Freezing one spin at a time: a lower bound for the dication of [4]radialene in the Hubbard model

The neutral parent is C₈H₈, with the SMILES C=C1C(=C)C(=C)C1=C. Its eight carbons, numbered in that order, have one π orbital each, and the eight bonds are 1–2–3–4, 5–6, 7–8, 2–7, 3–5 and 5–7. The Hamiltonian is H = −Σ tᵢⱼhᵢⱼ + U Σ nᵢ↑nᵢ↓, where hᵢⱼ = Σσ (c†ᵢσ cⱼσ + h.c.) hops along a bond. The hopping tᵢⱼ is 0.9 on 2–3, 2–7, 3–5 and 5–7, and 1.1 on the other bonds, with U = 3.

We bound E₀, the lowest energy of this finite lattice model with six π electrons, from below using only 8×8 matrices.

Bounds are rounded outwards (lower ones down, upper ones up), unless marked “about”. Gaps and percentages come from the printed numbers.

The Hückel levels are ±2.321, ±1.100 (twice) and ±0.521, so six free electrons close a shell below a gap of 0.579. Minimizing the one-body part and the interaction separately gives about −9.04. From above, the best determinant found, which breaks spin symmetry with |n↑ − n↓| up to 0.59, gives −5.848 and a Lanczos vector of spin 0 over 3136 determinants gives E₀ ≤ −6.613, a correlation energy of 0.765.

Every multiplet has a state with three electrons of each spin. Write H = H↑ + H↓, where H↑ has the up spins' one-body terms and half of the interaction. The down electrons don't move in H↑ (a Falicov–Kimball model), so its minimum is found by freezing them on three atoms, raising those by 1.5, and filling the lowest three levels. H↓ has the same minimum. There are 56 patterns, in 10 symmetry classes, and all were bounded in interval arithmetic in <0.01 s. A bond is cut if just one of its ends holds a frozen electron.

frozen on | equivalent patterns | bonds cut | moving electrons there | energy ≥
{1, 4, 6} | 4 | 3 | 0.34 | −3.6717
{1, 2, 4} | 8 | 3 | 0.35 | −3.5849
{1, 4, 5} | 8 | 5 | 0.43 | −3.4896
{1, 2, 6} | 4 | 3 | 0.31 | −3.4716
{1, 2, 5} | 4 | 5 | 0.39 | −3.4069
{1, 3, 6} | 4 | 5 | 0.52 | −3.3824
{1, 2, 3} | 8 | 3 | 0.42 | −3.3779
{2, 4, 5} | 4 | 7 | 0.59 | −3.2487
{1, 3, 5} | 8 | 5 | 0.60 | −3.2107
{2, 3, 5} | 4 | 5 | 0.72 | −2.9873

With {1, 4, 6} frozen, the filled levels are −2.189, −0.902 and −0.581, and the next is 0.205. No pattern cuts fewer than its three bonds. Before rounding, the filled levels add up to the table's first energy, so E₀ ≥ 2×(−3.6717) = −7.3434. That closes 70% of the distance from −9.04 to the upper bound and leaves 95% of the correlation energy.

Nothing yet makes the frozen and the moving electrons share one density, as the two spins do at Sᶻ = 0 in any multiplet. Adding Σ wᵢ(nᵢ↑ − nᵢ↓) to H↑ and subtracting it from H↓ leaves H unchanged, and keeps the halves mirror images. A moving electron now pays wᵢ and a frozen one −wᵢ. The table gives mean densities per spin and atom for the pattern above, each rounded on its own, and tuned values of w, with w₁ = 0.

equivalent atoms | frozen | moving | trial state | w
1, 4, 6, 8 | 3/4 | 0.19 | 0.36 | 0
2, 3, 5, 7 | 0 | 0.56 | 0.39 | 0.13

lowest patterns now | bonds cut | filled levels' sum ≥ | Σw over the pattern | energy ≥
{1, 2, 5} | 5 | −3.2254 | 0.26 | −3.4854
{1, 2, 4} | 3 | −3.3512 | 0.13 | −3.4812
{1, 2, 3} | 3 | −3.1991 | 0.26 | −3.4591
{1, 4, 5} | 5 | −3.2658 | 0.13 | −3.3958
{1, 4, 6} | 3 | −3.3854 | 0 | −3.3854
{1, 2, 6} | 3 | −3.2405 | 0.13 | −3.3705

So E₀ ≥ 2×(−3.4854) = −6.9708, and the gap shrinks by 51%, to 47% of the correlation energy. For other U and electron numbers N the same steps give:

U | N | a lowest pattern at w = 0 | bonds cut | E₀ ≥ | with tuned w | E₀ ≤ (determinant)
−4 | 6 | {2, 4, 5} | 7 | −16.565 | −16.502 | −15.172
0.5 | 6 | {1, 4, 6} | 3 | −8.635 | −8.500 | −8.458
2 | 6 | {1, 4, 6} | 3 | −7.743 | −7.399 | −6.747
4 | 6 | {1, 4, 6} | 3 | −7.047 | −6.660 | −5.176
8 | 6 | {1, 4, 6} | 3 | −6.394 | −5.997 | −3.938
16 | 6 | {1, 4, 6} | 3 | −5.940 | −5.659 | −3.517
3 | 4 | {1, 6} | 2 | −6.672 | −6.311 | −5.798
3 | 8 | {1, 3, 6, 7} | 8 | −6.031 | −6.031 | −4.632